Raising a 2-RDM bound without knowing the answer: one C–H σ bond and two Si–C σ bonds of dimethylsilane with its C1–Si and Si–C3 bonds stretched to 2.15 Å

Dimethylsilane (C₂H₈Si, SMILES C[SiH2]C, with its heavy atoms numbered from the left), with its C1–Si and Si–C3 bonds stretched from 1.90 to 2.15 Å. Bond lengths in Å: C1–H5 1.09. We keep 6 electrons in 6 atom-centred combinations of RHF/6-31G* orbitals, and freeze the other 28. They are 1 = sp(C1→H5), 2 = s(H5), 3 = sp(C1→Si), 4 = sp(Si→C1), 5 = sp(Si→C3), 6 = sp(C3→Si).

H = Σ h_pq E_pq + ½ Σ (pq|rs)(E_pq E_rs − δ_qr E_ps), where E_pq = a_p†a_q + b_p†b_q, and a and b annihilate up and down electrons. Our bounds are for this finite model, defined by these rounded integrals, with h_pq = h_qp, (pq|rs) = (qp|rs) = (rs|pq) and all others zero. Repulsion integrals under 3 were replaced by their mean field. All energies are in millihartree.
h11 = −2193, h22 = −1779, h33 = −2214, h44 = −1745, h55 = −1637, h66 = −1620, h12 = −417, h13 = −150, h14 = −37, h15 = −10, h16 = 6, h23 = −44, h24 = −39, h25 = 3, h26 = −3, h34 = −249, h35 = 6, h36 = −2, h45 = −152, h46 = −8, h56 = −253
(11|11) = 784, (11|22) = 493, (11|33) = 595, (11|44) = 286, (11|55) = 212, (11|66) = 164, (22|22) = 817, (22|33) = 357, (22|44) = 217, (22|55) = 178, (22|66) = 150, (33|33) = 696, (33|44) = 356, (33|55) = 251, (33|66) = 184, (44|44) = 463, (44|55) = 372, (44|66) = 251, (55|55) = 463, (55|66) = 356, (66|66) = 696
(12|12) = 14, (13|13) = 57, (14|14) = 4, (23|23) = 6, (34|34) = 15, (45|45) = 38, (56|56) = 15
(11|12) = 4, (11|13) = 25, (11|14) = 15, (11|15) = −5, (11|16) = 3, (11|23) = 7, (11|34) = −8, (11|35) = −10, (11|45) = 16, (11|56) = −3, (22|12) = 24, (22|13) = 18, (22|14) = 13, (22|23) = −19, (22|24) = −4, (22|25) = −5, (22|35) = −5, (22|45) = 15, (33|12) = −18, (33|13) = 27, (33|14) = 5, (33|23) = 19, (33|34) = 12, (33|35) = −11, (33|45) = 16, (33|56) = −4, (44|12) = −3, (44|13) = 14, (44|14) = −5, (44|23) = 10, (44|24) = −4, (44|34) = 28, (44|35) = −3, (44|45) = 22, (44|46) = 3, (55|13) = 10, (55|14) = −3, (55|23) = 6, (55|24) = −3, (55|35) = 3, (55|45) = 22, (55|46) = −3, (55|56) = 28, (66|13) = 8, (66|15) = −3, (66|23) = 3, (66|34) = −4, (66|45) = 16, (66|46) = −11, (66|56) = 12
(12|13) = 6, (12|23) = −3, (13|14) = −3, (13|23) = −4, (13|34) = 4, (13|45) = 5, (34|45) = 4, (35|45) = −4, (45|46) = −4, (45|56) = 4

We want a good lower bound on the energy E of the lowest singlet, and will compare with a trial state only at the end. The variational 2-RDM (two-electron reduced density matrix) lower bound, or bootstrap, is a semidefinite program. Its unknowns are the one- and two-body moments (expectation values), and it minimizes ⟨H⟩ under conditions that the true state meets. The moments that it finds, the minimizer, need not be those of any state. They can be taken real, and averaged over spin rotations. We start with the sum rules ⟨N⟩ = 6, ⟨E_pq N⟩ = 6⟨E_pq⟩ and ⟨S²⟩ = 0, and with ⟨O†O⟩ ≥ 0 for every O that removes two electrons (the P condition), adds two (Q) or moves one (G). At each step we try further conditions, going on to larger ones, up to a limit, if none gains much. We shortlist them by their results, and from that list keep the cheapest that gains at least three quarters as much as the best.

For orbital 1, say, α1 = a1†a1, β1 = b1†b1, α1′ = 1 − α1, n1 = E11, q1 = n1 − 1, S1 is its spin, and s1 projects on single occupation. Numbers are computed in floating point unless they are called proved. Proved bounds are rounded outwards. Unproved energies and gains can be off by 1 in their last digit, as we round them so that they add up. Working uses the printed numbers, an expectation value given without working uses the unrounded moments, and a 0 may be a small number rounded.

Step 1. P, Q and G give −8279.119. We show a few of the moments, rounded, in units of 10⁻⁴.
moment | meaning | minimizer
q6 | excess electrons in sp(C3→Si) | 1872
q4 | excess electrons in sp(Si→C1) | −1865
q5 | excess electrons in sp(Si→C3) | −1865
q1q2 | excess electrons in sp(C1→H5) times excess electrons in s(H5) | −4160
q5q6 | excess electrons in sp(Si→C3) times excess electrons in sp(C3→Si) | −4075
q3q4 | excess electrons in sp(C1→Si) times excess electrons in sp(Si→C1) | −4069
S3·S4 | spin correlation of sp(C1→Si) and sp(Si→C1) | −4376
S1·S2 | spin correlation of sp(C1→H5) and s(H5) | −4374
S5·S6 | spin correlation of sp(Si→C3) and sp(C3→Si) | −4370
E21 | an electron from sp(C1→H5) to s(H5) | 9758
E65 | an electron from sp(Si→C3) to sp(C3→Si) | 9512
E43 | an electron from sp(C1→Si) to sp(Si→C1) | 9490

Erdahl's T1 condition is ⟨O†O + OO†⟩ ≥ 0 for any sum O of products of three annihilators. The three-body terms cancel. T2 is like T1, but for products of a creator followed by two annihilators. The negative eigenvalues of the whole T1 matrix, over spin orbitals, add up to −682 in those units, with most weight on products of the orbitals 456 (7%), 123 (6%), 356 (6%) and 345 (5%). Those of T2 add up to −3530, led by 5†56 (3%), 6†56 (3%), 2†12 (3%) and 1†12 (2%).

To find the numbered tests, we scan thousands of simple inequalities at the minimizer, and pick a few that it breaks, favouring short ones with a large estimated gain.

(1) This tests the amplitude for moving an electron from sp(C1→Si) to sp(Si→C1) with the T2 operators u = a3†a1a2, v = a4†a1a2 and w = b3†b1a2, writing (u,v) for ⟨u†v + vu†⟩.
(u,u) = ⟨α1α2α3′ + α1′α2′α3⟩ = ⟨¼ + ¼ q1q2 − ¼ q1q3 − ¼ q2q3 + ⅓ S1·S2 − ⅓ S1·S3 − ⅓ S2·S3⟩ = 4
(v,v) = ⟨α1α2α4′ + α1′α2′α4⟩ = ⟨¼ + ¼ q1q2 − ¼ q1q4 − ¼ q2q4 + ⅓ S1·S2 − ⅓ S1·S4 − ⅓ S2·S4⟩ = 1
(w,w) = ⟨β1α2β3′ + β1′α2′β3⟩ = ⟨¼ + ¼ q1q2 − ¼ q1q3 − ¼ q2q3 − ⅓ S1·S2 − ⅓ S1·S3 + ⅓ S2·S3⟩ = 2826
(u,v) = ⟨a4†a3 − a4†a3α1 − a4†a3α2⟩ = ⟨⅙ E43 − ⅙ E43q1 − ⅙ E43q2 + ⅙ E13E41 + ⅙ E23E42⟩ = 8
(u,w) = ⟨a1†b3†b1a3⟩ = ⟨−⅔ S1·S3⟩ = −94
(v,w) = ⟨a4†b1†b3a1⟩ = ⟨⅙ E43 + ⅙ E43q1 + ⅓ E13E41⟩ = 19
For O = 20u − 20v + w, (O,O) = 400(4) + 400(1) + 2826 − 800(8) + 40(−94) − 40(19) = −6094, which is impossible.

Braces limit O to some orbitals. Three sets in braces give the orbitals for each of O's three factors. Doublet or quartet limits O to that spin.
A condition's cost is its number of Lagrange multipliers: one for an equation or inequality, and r(r + 1)/2 for each spin block with r rows, which makes 2034 for P, Q and G. Its least eigenvalue is that of its matrix at the current minimizer, in the moments' units, with a row for each distinct product of operators. Its gain is the rise in the bound when we add it and solve again.
To search for good orbitals for a type of condition, we estimate the gains of many choices, solve with up to three of the most promising, and list the best. Other candidates may just take the orbitals of a numbered test. In all we solve with 22 conditions, and list 8.
condition | cost | least eigenvalue | gain
(1) with any coefficients | 6 | −7.4 | 0.094
doublet T1 on {1,2}{1,2}{3,4} | 36 | −12 | 0.250
T1 on {1,2,3} | 37 | −7.0 | 0.181
T2 on {1,2} | 39 | −0.45 | 0.001
quartet T2 on {3,6}†{3,4,5}{4,5,6} | 78 | −10 | 0.287
T1 on {1,2,3,4} | 220 | −14 | 0.503
T2 on {2,3,4,5}†{1}{1,2,4} | 246 | −16 | 0.306
T1 on {1,3}{2,3}{1,2,4,5} | 281 | −12 | 0.622
We keep T1 on {1,2,3,4}, and the bound rises to −8278.616.

Step 2. The unit is now 10⁻⁵. From here on we mostly pick moments that have changed a lot, or that a test below depends on.
moment | meaning | last minimizer | minimizer
s4 | sp(Si→C1) singly occupied | 58685 | 58471
S1·S3 | spin correlation of sp(C1→H5) and sp(C1→Si) | 1407 | 1186
S2·S5 | spin correlation of s(H5) and sp(Si→C3) | −157 | −266
E43 | an electron from sp(C1→Si) to sp(Si→C1) | 94901 | 95003
E63E56 | electrons from sp(C1→Si) to sp(C3→Si) and from sp(C3→Si) to sp(Si→C3) | −11292 | −11443

The negative eigenvalues of T1 add up to −6706, led by 346 (6%), 356 (6%), 345 (6%) and 456 (6%). Those of T2 add up to −35963, led by 5†56 (3%), 6†56 (3%), 6†25 (2%) and 5†16 (2%).

(2) This tests the amplitude for moving an electron from sp(C1→Si) to sp(Si→C3) with the T2 operators u = b6†a5a6, v = b4†a3a4 and w = b5†a3a5.
(u,u) = ⟨α5α6β6′ + α5′α6′β6⟩ = ⟨½ s6 + ⅔ S5·S6⟩ = ½(58917) + ⅔(−43716) = 314.5
(v,v) = ⟨α3α4β4′ + α3′α4′β4⟩ = ⟨½ s4 + ⅔ S3·S4⟩ = ½(58471) + ⅔(−43571) ≈ 188
(w,w) = ⟨α3α5β5′ + α3′α5′β5⟩ = ⟨½ s5 + ⅔ S3·S5⟩ = ½(58639) + ⅔(−1517) ≈ 28308
(u,v) = 0
(u,w) = ⟨a6†b5†b6a3⟩ = ⟨⅙ E53 + ⅙ E53q6 + ⅓ E63E56⟩ = ⅙(1823) + ⅙(3647) + ⅓(−11443) ≈ −2903
(v,w) = ⟨−a4†b5†b4a5⟩ = ⟨⅔ S4·S5⟩ = ⅔(1287) = 858
For O = 9u − 4v + w, (O,O) = 81(314.5) + 16(188) + 28308 − 72(0) + 18(−2903) − 8(858) = −2327.5, which is impossible.

We can ask that a few orbitals have a positive reduced density matrix, with only the electron numbers and spins that the other orbitals can complete. Its higher moments are new unknowns, shared with any other condition on those orbitals. A density matrix has a row for each allowed state. Higher moments are chosen to make the least eigenvalue as large as possible, even where kept conditions share them.
We solve with 14 conditions, and list 7.
condition | cost | least eigenvalue | gain
density matrix of {3,5,6} | 105 | −11 | 0.321
quartet T2 on {4,5,6}†{3,5,6}{4,5,6} | 171 | −120 | 0.320
T1 on {3,4,5,6} | 220 | −171 | 0.343
density matrices of all pairs | 225 | 5.1 | 0.000
T1 on {1,3}{2,3}{1,2,4,5} | 281 | −74 | 0.168
doublet T1 on {4,6}{2,3,4,5}{2,3,5,6} | 528 | −176 | 0.454
T2 on {4,5,6}†{3,5}{4,5,6} | 681 | −131 | 0.264
We keep T1 on {3,4,5,6}, and the bound rises to −8278.273.

Step 3. The unit is now 10⁻⁴.
moment | meaning | last minimizer | minimizer
S3·S5 | spin correlation of sp(C1→Si) and sp(Si→C3) | −152 | −110
S3·S6 | spin correlation of sp(C1→Si) and sp(C3→Si) | 105 | 59
S4·S5 | spin correlation of sp(Si→C1) and sp(Si→C3) | 129 | 84
E54 | an electron from sp(Si→C1) to sp(Si→C3) | 932 | 956
E65 | an electron from sp(Si→C3) to sp(C3→Si) | 9510 | 9512

The negative eigenvalues of T1 add up to −702, led by 156 (8%), 256 (8%), 266 (5%) and 166 (5%). Those of T2 add up to −3911, led by 5†26 (4%), 6†15 (4%), 6†25 (4%) and 5†16 (3%).

We solve with 12 conditions, and list 5.
condition | cost | least eigenvalue | gain
doublet T1 on {3,6}{4,6}{1,3,4,5} | 253 | −3.2 | 0.058
T2 on {4,5,6} | 423 | −0.93 | 0.014
doublet T1 on {4,6}{2,3,4,5}{2,3,5,6} | 528 | −5.8 | 0.117
quartet T2 on {1,2,3,6}†{1,3,4,5}{2,3,4,5} | 820 | −6.9 | 0.320
density matrix of {1,2,3,4} | 860 | −0.22 | 0.273
We keep quartet T2 on {1,2,3,6}†{1,3,4,5}{2,3,4,5}, and the bound rises to −8277.953.

Step 4.
moment | meaning | last minimizer | minimizer
S1·S5 | spin correlation of sp(C1→H5) and sp(Si→C3) | 27 | 7
S2·S5 | spin correlation of s(H5) and sp(Si→C3) | −28 | −10
S2·S6 | spin correlation of s(H5) and sp(C3→Si) | 29 | 11
E31 | an electron from sp(C1→H5) to sp(C1→Si) | −19 | −13
E43 | an electron from sp(C1→Si) to sp(Si→C1) | 9499 | 9502

The negative eigenvalues of T1 add up to −420, led by 256 (9%), 156 (9%), 166 (7%) and 266 (7%). Those of T2 add up to −2583, led by 5†16 (4%), 6†25 (4%), 5†26 (4%) and 6†15 (4%).

T2′ extends T2 by letting each of its two squares add its own single annihilators, on any of the same orbitals, to O.
We solve with 18 conditions, and list 9.
condition | cost | least eigenvalue | gain
T1 on {2,4,5,6} | 220 | −1.5 | 0.021
density matrices of all pairs | 225 | 0.14 | 0.000
T2 on {1,2,3} | 423 | 0.94 | 0.000
doublet T1 on {2,3,4,5,6} | 820 | −4.5 | 0.119
density matrix of {1,3,4,6} | 860 | −0.11 | 0.180
quartet T2 on {1,3,4,5}†{2,4,5}{1,3,5,6} | 990 | −15 | 0.123
quartet T2 on {2,3,4,5}†{2,3,5,6}{1,3,4,5,6} | 1596 | −25 | 0.195
T2′ on {1,2,5,6}†{1,5,6}{1,2,5,6} | 2646 | −123 | 0.015
all of T1 | 2695 | −44 | 0.311
We keep all of T1, and the bound rises to −8277.642.

Step 5.
moment | meaning | last minimizer | minimizer
S3·S6 | spin correlation of sp(C1→Si) and sp(C3→Si) | 51 | 32
S4·S5 | spin correlation of sp(Si→C1) and sp(Si→C3) | 75 | 56
S4·S6 | spin correlation of sp(Si→C1) and sp(C3→Si) | −102 | −84
E21 | an electron from sp(C1→H5) to s(H5) | 9761 | 9763
E65 | an electron from sp(Si→C3) to sp(C3→Si) | 9512 | 9515

The whole T1 matrix has hardly any negative part. The negative eigenvalues of T2 add up to −366, led by 5†56 (10%), 6†56 (9%), 2†12 (8%) and 5†66 (8%).

We solve with 13 conditions, and list 8.
condition | cost | least eigenvalue | gain
density matrices of all pairs | 225 | 0.11 | 0.000
density matrix of {2,4,5,6} | 860 | −0.03 | 0.044
T1 on {1,2,3,4,5} | 875 | 0.02 | 0.000
quartet T2 on {2,3,4,5}†{2,3,5,6}{1,3,4,5,6} | 1596 | −0.52 | 0.015
quartet T2 on {2,3,4,5,6}†{1,3,4,5,6}{2,3,4,5,6} | 2850 | −1.9 | 0.039
T2′ on {3,4,5,6} | 2928 | −2.7 | 0.016
T2′ on {1,3,4,5,6} | 10455 | −5.3 | 0.079
T2 on {1,2,3,4,5,6}†{3,4,5}{1,2,3,4,5,6} | 15831 | −36 | 0.113
The last addition has cut the gain of quartet T2 on {2,3,4,5}†{2,3,5,6}{1,3,4,5,6} from 0.195 to 0.015. We keep T2 on {1,2,3,4,5,6}†{3,4,5}{1,2,3,4,5,6}, and the bound rises to −8277.529.

We stop here, as the conditions' gains have become small next to their total so far.

How much is still missing? The bound has risen by 1.590, while the sum of T2's negative eigenvalues, in units of 10⁻⁴, has gone from −3530 to −17. But that sum can't see what T2 itself misses, so a small one doesn't mean a small gap. To know, we need an upper bound.
A configuration lists the number of electrons in each orbital. The upper bound comes from a trial state, here the lowest singlet eigenvector, at −8277.418. Its main configurations, with their weights rounded down, are 111111 19.7%, 112011 10.3%, 111102 10.1%, 201111 9.0%, 021111 5.1%, 112002 4.9%. So the gap was 1.701 and is now 0.111, with 93% of it closed.

These five additions cost 19786. Leaving out each addition in turn would lose 0.000, 0.000, 0.000, 0.043 and 0.113. So quartet T2 on {1,2,3,6}†{1,3,4,5}{2,3,4,5}, for one, could now be dropped. For comparison, P, Q and G would leave 0.231 with all of T1 at a cost of 2695, or 0.021 with all of T2′ at a cost of 30201.

For the conditions that we kept, the Lagrange multipliers write H as a constant plus terms with nonnegative expectation values (a sum-of-squares certificate, too long to print). Rounding them and the trial state, checking in exact arithmetic and rounding the result outwards proves −8277.530 ≤ E ≤ −8277.418.
Evaluating the certificate in the trial state shows where the remaining gap is, rounded so as to add up: 0.006 in P, 0.005 in Q, 0.056 in G, 0.008 in all of T1 and 0.036 in T2 on {1,2,3,4,5,6}†{3,4,5}{1,2,3,4,5,6}. The other conditions have under 0.001 each.